A particle in a polyiamond of 41 triangles

·· ·· ·· ·· ▼A ▲B ▼C ·· ·· ··
·· ·· ▲D ▼E ▲F ▼G ▲H ▼I ·· ··
·· ▲J ▼K ▲L ▼M ▲N ▼O ▲P ▼Q ▲R
▲S ▼T ▲U ▼V ▲W ▼X ▲Y ▼Z ▲a ▼b
▼c ·· ▼d ▲e ▼f ▲g ▼h ▲i ▼j ▲k
·· ·· ·· ▼l ·· ▼m ▲n ▼o ·· ··

These equilateral triangles of side 1 are joined along their common edges. Bound the lowest eigenvalue λ₁ of the continuum −∇² with hard walls. How much must be known about the higher levels?

Bounds are rounded outwards (lower ones down, upper ones up), and the tabulated levels μ are rounded down and Ritz values up. Gaps come from the printed bounds.

The area is 41√3/4, so Faber–Krahn gives λ₁ ≥ 1.023. Along the three lattice directions, chord lengths ℓ are at most (5, 5, 5) in L, M, N, O, V, W and X; (5, 5, 4) in K, P, Y, Z, a and f; (5, 4, 4) in g, h, i and j. Each chord costs at least π²/ℓ², |∇ψ|² is 2/3 of the three squared derivatives' sum, and no triangle, listed or not, has a smaller Σ1/ℓ² than the first, so λ₁ ≥ (2π²/3)(1/25 + 1/25 + 1/25) ≥ 0.7895.

Crouzeix–Raviart functions are linear on each triangle and match only at edge midpoints. Their lowest level μ obeys μu = 16u − 4s, where s sums u over the other edges of an edge's two triangles. By Collatz–Wielandt, the largest s/u for any positive u on the 50 inner edges bounds μ from below:

edge | u | s | s/u ≤
AB | 12 | 12 + 32 = 44 | 3.667
BC | 12 | 12 + 32 = 44 | 3.667
BG | 32 | 12 + 12 + 49 + 46 = 119 | 3.719
DE | 17 | 27 + 36 = 63 | 3.706
DK | 27 | 17 + 28 + 55 = 100 | 3.704
EF | 36 | 17 + 49 + 67 = 133 | 3.695
FG | 49 | 32 + 36 + 67 + 46 = 181 | 3.694
FM | 67 | 36 + 49 + 76 + 87 = 248 | 3.702
GH | 46 | 32 + 49 + 29 + 61 = 171 | 3.718
HI | 29 | 46 + 61 = 107 | 3.690
HO | 61 | 46 + 29 + 84 + 68 = 227 | 3.722
JK | 28 | 27 + 22 + 55 = 104 | 3.715
JT | 22 | 28 + 17 + 36 = 81 | 3.682
KL | 55 | 27 + 28 + 76 + 74 = 205 | 3.728
LM | 76 | 67 + 55 + 74 + 87 = 283 | 3.724
LV | 74 | 55 + 76 + 61 + 83 = 275 | 3.717
MN | 87 | 67 + 76 + 84 + 97 = 324 | 3.725
NO | 84 | 61 + 87 + 97 + 68 = 313 | 3.727
NX | 97 | 87 + 84 + 95 + 95 = 361 | 3.722
OP | 68 | 61 + 84 + 41 + 67 = 253 | 3.721
PQ | 41 | 68 + 67 + 15 = 150 | 3.659
PZ | 67 | 68 + 41 + 81 + 59 = 249 | 3.717
QR | 15 | 41 + 13 = 54 | 3.600
Rb | 13 | 15 + 31 = 46 | 3.539
ST | 17 | 22 + 5 + 36 = 63 | 3.706
Sc | 5 | 17 | 3.400
TU | 36 | 22 + 17 + 61 + 34 = 134 | 3.723
UV | 61 | 74 + 36 + 34 + 83 = 227 | 3.722
Ud | 34 | 36 + 61 + 29 = 126 | 3.706
VW | 83 | 74 + 61 + 95 + 79 = 309 | 3.723
WX | 95 | 97 + 83 + 79 + 95 = 354 | 3.727
Wf | 79 | 83 + 95 + 52 + 63 = 293 | 3.709
XY | 95 | 97 + 95 + 81 + 81 = 354 | 3.727
YZ | 81 | 67 + 95 + 81 + 59 = 302 | 3.729
Yh | 81 | 95 + 81 + 65 + 59 = 300 | 3.704
Za | 59 | 67 + 81 + 31 + 41 = 220 | 3.729
ab | 31 | 13 + 59 + 41 = 113 | 3.646
aj | 41 | 59 + 31 + 41 + 22 = 153 | 3.732
de | 29 | 34 + 52 + 22 = 108 | 3.725
ef | 52 | 79 + 29 + 22 + 63 = 193 | 3.712
el | 22 | 29 + 52 = 81 | 3.682
fg | 63 | 79 + 52 + 65 + 39 = 235 | 3.731
gh | 65 | 81 + 63 + 39 + 59 = 242 | 3.724
gm | 39 | 63 + 65 + 14 = 142 | 3.642
hi | 59 | 81 + 65 + 41 + 31 = 218 | 3.695
ij | 41 | 41 + 59 + 31 + 22 = 153 | 3.732
io | 31 | 59 + 41 + 13 = 113 | 3.646
jk | 22 | 41 + 41 = 82 | 3.728
mn | 14 | 39 + 13 = 52 | 3.715
no | 13 | 31 + 14 = 45 | 3.462

So μ ≥ 16 − 4×153/41 = 44/41, from aj and ij. Liu's bound 1/λ₁ ≤ 1/μ + (0.1893h)² allows for what such functions miss on triangles of side h. With h = 1 it gives λ₁ ≥ 1.033. From above, take a continuous piecewise linear ψ with these values on the lattice with h = 1/2, where dots lie on the wall:

                 ·   ·   ·   ·   ·
                   ·   0   0   ·
             ·   ·   ·   2   ·   ·   ·
           ·   3   5   6   5   2   ·
         ·   5   8  10  10   7   ·   ·   ·
       ·   5   9  13  14  13   9   5   2   ·
     ·   4   8  13  16  16  14  10   6   2   ·
   ·   2   5  10  14  16  16  13   9   4   ·
 ·   0   ·   5  10  13  14  13  10   6   ·
   ·   ·   ·   4   7   9  10   9   6   2   ·
     ·       ·   2   ·   5   6   4   ·   ·   ·
               ·   ·   ·   2   2   ·
                 ·       ·   ·   ·

With Σψ² = 4642 and Σψψ′ = 12739 over neighbouring pairs, λ₁ ≤ 32(13926 − 12739)/(13926 + 12739) ≤ 1.425. On finer meshes, the same two methods give:

h | edges | μ | lower | upper | gap/upper | time
1/2 | 223 | 1.24169 | 1.228 | 1.414 | 13% | 20 ms
1/4 | 938 | 1.285 | 1.281 | 1.353 | 5.3% | 30 ms
1/8 | 3844 | 1.303 | 1.302 | 1.331 | 2.2% | 90 ms
1/16 | 15560 | 1.3108 | 1.310 | 1.323 | 0.98% | 1.2 s (also bounding λ₂ to λ₅)

The finest mesh also proves λ₂ ≥ ρ = 2.87. For a normalized trial state u of energy Λ < ρ and a field σ with div σ = −Λu, let η² = ∫|σ − ∇u|². Lehmann–Goerisch gives 1/λ₁ ≤ 1/Λ + ρη²/(Λ²(ρ − Λ)).

degree | triangles | η² | lower | upper Λ | gap/upper | time
2 | 164 | 0.022 | 1.291 | 1.3317 | 3.1% | 20 ms
4 | 164 | 0.0057 | 1.309 | 1.320 | 0.83% | 40 ms
2 | 320, graded | 0.00285 | 1.3135 | 1.3188 | 0.40% | 30 ms
4 | 476, graded | 2.7×10⁻⁵ | 1.316271 | 1.316321 | 0.0038% | 90 ms

Keep degree 4 without grading, whose lowest Ritz values are 1.3199, 2.884, 3.652 and 5.314. With n states, ρ must bound level n + 1 and exceed the n-th of these.

n | source of ρ | ρ | λ₁ ≥ | gap/1.3199
1 | two equal discs (Krahn–Szegő) | 2.04 | 1.303 | 1.3%
1 | h = 1/2 | 2.70 | 1.308 | 0.90%
1 | h = 1/4 | 2.82 | 1.309 | 0.83%
1 | h = 1/16 | 2.87 | 1.309 | 0.83%
2 | h = 1/16 | 3.61 | 1.3108 | 0.69%
4 | h = 1/16 | 5.47 | 1.3123 | 0.58%